When does the finite-range well (1 − r²)²/r^(3/2) first bind in the s wave? Pointwise and averaged bounds

Take H = −∇² − g v(r) (ħ = 1, mass ½) in the continuum in three dimensions, with v(r) = (1 − r²)²/r^(3/2) for r < 1 and v = 0 beyond. Bound states with ℓ = 0 appear at g = g₁, g₂, …. Write the radial function at zero energy as f, and bound g₁ by iterating from f₀ = 1. Compare the start 1 − r/2, and the case of ℓ = 1.

Bounds are rounded outwards (lower ones down, upper ones up), and Temple's parameter ρ is rounded down. Errors and gaps come from the printed numbers.

Let h = Gf be the bounded solution of −h″ − 2h′/r = v f on r ≤ 1 with h′(1) = −h(1), which joins on to the radial function 1/r outside. G has a positive kernel and eigenvalues 1/gⱼ, so g₁ lies between the extremes of f/Gf for any positive f (Collatz–Wielandt). Put fₙ₊₁ = Gfₙ.

v f₀ = 1/r^(3/2) − 2√r + r^(5/2)
f₁ = 64/45 − 4√r/3 + 8r^(5/2)/35 − 4r^(9/2)/99
f₀/f₁ has its minimum 1/(64/45) = 45/64 ≈ 0.70313 at r = 0, and has its maximum 1/(64/231) = 231/64 ≈ 3.6094 at r = 1.
v f₁ = 64/(45r^(3/2)) − 4/(3r) − 128√r/45 + 304r/105 + 64r^(5/2)/45 − 6344r³/3465 + 1072r⁵/3465 − 4r⁷/99
f₂ = 1449472/1091475 − 256√r/135 + 2r/3 + 512r^(5/2)/1575 − 76r³/315 − 256r^(9/2)/4455 + 3172r⁵/51975 − 134r⁷/24255 + 2r⁹/4455
f₁/f₂ has its minimum (64/45)/(1449472/1091475) = 24255/22648 ≈ 1.0710 at r = 0, and has its maximum (64/231)/(626/3465) = 480/313 ≈ 1.5335 at r = 1. Then f₃ and f₄ are found in the same way, but not written out.

G is symmetric, so aᵢ₊ⱼ = ∫₀¹ r² v fᵢ fⱼ dr depends only on i + j, and each aₖ/aₖ₊₁ is a Rayleigh quotient above g₁.
a₀ = 2/3 − 4/7 + 2/11 = 64/231 ≈ 0.2770563
a₁ = 128/135 − 2/3 − 256/315 + 76/105 + 128/495 − 3172/10395 + 134/3465 − 2/495 = 626/3465 ≈ 0.1806638, a₀/a₁ = 480/313 ≈ 1.533546
a₂ ≈ 0.13044189, a₁/a₂ ≈ 1.385014
a₃ ≈ 0.096443212, a₂/a₃ ≈ 1.352525
a₄ ≈ 0.071774527, a₃/a₄ ≈ 1.343697

Temple's inequality needs a number ρ ≤ g₂. Here Tr G = ∫₀¹ r v dr = 64/45 ≈ 1.4222, so g₁ ≤ a₁/a₂ ≤ 1.386 gives g₂ ≥ 1/(64/45 − 1/1.386) ≥ 1.42. Likewise Tr G² = 1024/1617 ≈ 0.63327 gives g₂ ≥ 2.97. With ρ = 2.97, g₁ ≥ (ρaₖ₊₁ − aₖ)/(ρaₖ₊₂ − aₖ₊₁) if the numerator is positive, and k = 0 gives about 0.259515/0.206749. The row for fₙ gives the extremes of fₙ₋₁/fₙ, and then Temple's lower and Rayleigh's upper bound from the unrounded moments up to a₂ₙ, each pair with its relative gap.

iterate | least ratio | greatest | gap/g₁ | Temple | Rayleigh | gap/g₁
f₁ | 0.70 | 3.61 | 217% | 1.255 | 1.386 | 9.8%
f₂ | 1.07 | 1.54 | 35% | 1.3364 | 1.3437 | 0.54%
f₃ | 1.23 | 1.386 | 12% | 1.33967 | 1.34032 | 0.049%
f₄ | 1.303 | 1.353 | 3.7% | 1.339938 | 1.340000 | 0.0046%

A validated node count gives 1.3399659 < g₁ < 1.3399660, and g₂ ≈ 4.294. Measured from the middle of that interval, the last step divided the least ratio's error by 3.0 and Rayleigh's by 10. Knowing g₂ ≥ 4.29 would raise Temple's bound at f₂ to 1.33967, and cut its error from 0.27% to 0.022%.

Starting instead from f₀ = 1 − r/2:
v f₀ = 1/r^(3/2) − 1/(2√r) − 2√r + r^(3/2) + r^(5/2) − r^(7/2)/2
f₁ = 4448/3465 − 4√r/3 + 2r^(3/2)/15 + 8r^(5/2)/35 − 4r^(7/2)/63 − 4r^(9/2)/99 + 2r^(11/2)/143
f₀/f₁ has its minimum 1/(4448/3465) = 3465/4448 ≈ 0.77900 at r = 0, and has its maximum (1/2)/(10016/45045) = 45045/20032 ≈ 2.2487 at r = 1.
v f₁ = 4448/(3465r^(3/2)) − 4/(3r) + 2/15 − 8896√r/3465 + 304r/105 − 104r²/315 + 4448r^(5/2)/3465 − 6344r³/3465 + 12356r⁴/45045 + 1072r⁵/3465 − 824r⁶/9009 − 4r⁷/99 + 2r⁸/143
f₂ = 16328701/14189175 − 17792√r/10395 + 2r/3 − r²/45 + 35584r^(5/2)/121275 − 76r³/315 + 26r⁴/1575 − 17792r^(9/2)/343035 + 3172r⁵/51975 − 6178r⁶/945945 − 134r⁷/24255 + 103r⁸/81081 + 2r⁹/4455 − r¹⁰/7865
f₁/f₂ has its minimum (4448/3465)/(16328701/14189175) = 18214560/16328701 ≈ 1.1155 at r = 0, and has its maximum (10016/45045)/(23566874/156080925) = 17352720/11783437 ≈ 1.4726 at r = 1.
a₀ = 2/3 − 2/5 − 1/2 + 4/9 + 1/11 − 2/13 + 1/30 = 1168/6435 ≈ 0.1815074
a₁ ≈ 0.1265896, a₀/a₁ ≈ 1.433825
a₂ ≈ 0.09275288, a₁/a₂ ≈ 1.364805
So a₁/a₂ gives g₁ ≤ 1.365, an error of 1.9% instead of 3.4%, and f₁/f₂ lies between 1.11 and 1.48, a gap of 28% instead of 35%.

For ℓ = 1, the radial function is r f, −h″ − 4h′/r = v f with h′(1) = −3h(1), and aᵢ₊ⱼ = ∫₀¹ r⁴ v fᵢ fⱼ dr. From f₀ = 1:
v f₀ = 1/r^(3/2) − 2√r + r^(5/2)
f₁ = 64/135 − 4√r/7 + 8r^(5/2)/55 − 4r^(9/2)/135
f₀/f₁ has its minimum 1/(64/135) = 135/64 ≈ 2.1094 at r = 0, and has its maximum 1/(64/3465) = 3465/64 ≈ 54.141 at r = 1.
v f₁ = 64/(135r^(3/2)) − 4/(7r) − 128√r/135 + 496r/385 + 64r^(5/2)/135 − 9272r³/10395 + 304r⁵/1485 − 4r⁷/135
f₂ = 177664/1403325 − 256√r/945 + r/7 + 512r^(5/2)/7425 − 248r³/3465 − 256r^(9/2)/18225 + 1159r⁵/51975 − 152r⁷/51975 + r⁹/3645
f₁/f₂ has its minimum (64/135)/(177664/1403325) = 10395/2776 ≈ 3.7446 at r = 0, and has its maximum (64/3465)/(241/155925) = 2880/241 ≈ 11.950 at r = 1.
a₀ = 2/7 − 4/11 + 2/15 = 64/1155 ≈ 0.05541126
a₁ = 128/945 − 1/7 − 256/1485 + 248/1155 + 128/2025 − 1159/10395 + 152/7425 − 1/405 = 241/51975 ≈ 0.004636845, a₀/a₁ = 2880/241 ≈ 11.95021
a₂ ≈ 0.00051797893, a₁/a₂ ≈ 8.951802
a₃ ≈ 0.000064088756, a₂/a₃ ≈ 8.082212
a₄ ≈ 8.2850274×10⁻⁶, a₃/a₄ ≈ 7.735491
Tr G³ ≈ 0.0030054 and g₁ ≤ a₁/a₂ ≤ 8.952 allow ρ = 8.52. Temple's quotient at f₂ is about 0.0000280573/(6.49968×10⁻⁶), so the moments give 4.31 ≤ g₁ ≤ 7.74, while f₁/f₂ lies between 3.74 and 11.96. These gaps are 46% and 111% of the node count's g₁ ≈ 7.416.